Stark shift of cyclopropanecarbonyl bromide at 30 kV/cm

Treat cyclopropanecarbonyl bromide (SMILES O=C(Br)C1CC1), with the dihedral O–C–C–H near 180°, as a rigid rotor with principal axes a, b and c, ignoring nuclear spin and any torsion or inversion (whose tunnelling can average away a component of a real dipole). Its calculated dipole (B3LYP/def2-SVPD) is 2.77 D along the a axis and 2.16 D along the b axis. With no angular momentum about the field, a state is a function of the field's direction n = (x, y, z) in the frame (a, b, c). In GHz, with its rounded rotational constants, a coupling of 0.5034 per D·kV/cm and L = −i n×∇ on the unit sphere,

H = 6.08 L_x² + 1.16 L_y² + 1.06 L_z² − 41.8x − 32.6y.

Bound its lowest eigenvalue E, and how well 30 kV/cm orients the dipole. All claims are about this model, not about experiment.

Bounds, including derived ones and any figure marked "at least", are rounded outwards (lower ones down, upper ones up), and the field term's minimum is rounded down. Gaps and percentages come from the printed bounds.

The field term alone gives E ≥ −53.0095. To use the kinetic energy, take Barta's bound E ≥ min Hψ/ψ with ψ = exp(k·n). The linear part of this local energy is (2.22k_x − 41.8)x + (7.14k_y − 32.6)y, when k_z = 0, and the rest is −6.08(n×k)_x² − 1.16(n×k)_y² − 1.06(n×k)_z². Cancelling the linear part, with k ≈ (18.8, 4.57, 0), proves E ≥ −538, worse than before. The better choice k = (2.8, 1.5, 0) has

Hψ/ψ ≈ −35.584x − 21.89y − 2.385x² + 8.904xy − 8.31y² − 22.774z².

Add 22.78(x² + y² + z² − 1), which is zero, and complete the squares:

20.39(x + 0.2183y − 0.8724)² + 13.5(y − 0.5231)² + 0.0056z² − 41.995.

Done in exact fractions, this gives E ≥ −42.00.

From above, k = (3.4, 1.9, 0) has |⟨n⟩| = coth 2|k| − 1/(2|k|) = 0.871626, with |k| = 3.89487, and energy (0.871626/3.89487)(1.11·3.4² + 3.57·1.9² − 41.8·3.4 − 32.6·1.9). Hence E ≤ −39.91.

For a convergent ladder, keep the spherical harmonics up to J, and within the rest replace the field term by its minimum, about −53.0095. That lowers H and leaves only shell J + 1 coupled; higher shells lie above 1.06(J + 2)(J + 3) − 53.0095. At J = 0 the coupled levels solve E = −41.8²/[3(−50.79 − E)] − 32.6²/[3(−45.87 − E)], the rest of shell 1 lies at −45.77, and the bound is the least of all these.

J | lower | Ritz (upper) | gap/|E| | time
0 | −64 | 0 | 160% | 5 ms
1 | −60 | −28 | 80% | 4 ms
2 | −53 | −36 | 42% | 4 ms
3 | −44.2 | −39.3 | 12% | 5 ms
4 | −40.32 | −39.94 | 0.95% | 7 ms
5 | −40.055 | −40.028 | 0.067% | 9 ms
6 | −40.0398 | −40.0383 | 0.0037% | 9 ms
7 | −40.039079 | −40.039009 | 0.00017% | 10 ms
8 | −40.039051 | −40.039047 | 1.0×10⁻⁵% | 20 ms

So the exponentials miss E by 4.9% from below and 0.32% from above, and the ladder passes them at J = 4 and J = 4. Second-order perturbation theory, −(41.8²/2.22 + 32.6²/7.14)/3 = −312, is too low by at least 270. Harmonic libration about the field, with quanta 10.60 and 17.90, gives half their sum less 53.0095, or −38.76, too high by at least 1.2. Taken alone, the dipole along a gives [−32.732, −32.731] and the dipole along b gives [−19.730, −19.729]; their sum is too low by at least 12.

E is concave in the field, and its slope against the relative field is −√(41.8² + 32.6²)⟨cos⟩, for the angle between dipole and field. At 29.7 and 30.3 kV/cm it is at least −39.58066 and −40.49781, against at most −40.03904 midway. So (−39.58066 + 40.03904)/0.01 ≤ √(41.8² + 32.6²)⟨cos⟩ ≤ (−40.03904 + 40.49781)/0.01, and for cyclopropanecarbonyl bromide ⟨cos⟩ lies in [0.86471, 0.86545]. The last Ritz state has ⟨n⟩ = (0.758, 0.434, 0), uncertified, for a dipole along (0.789, 0.615, 0). The next eigenvalue of this H, 2.22 above E without a field, lies in [−28.56360, −28.56350] by the last row's matrices, which is 11.4754 to 11.4756 above it.

Gaps and ratios use the printed bounds unless stated. Intermediate decimals and uncertified values are each rounded from full precision. The comparisons with E use the table's best bounds, which are tighter than the worked exponentials'.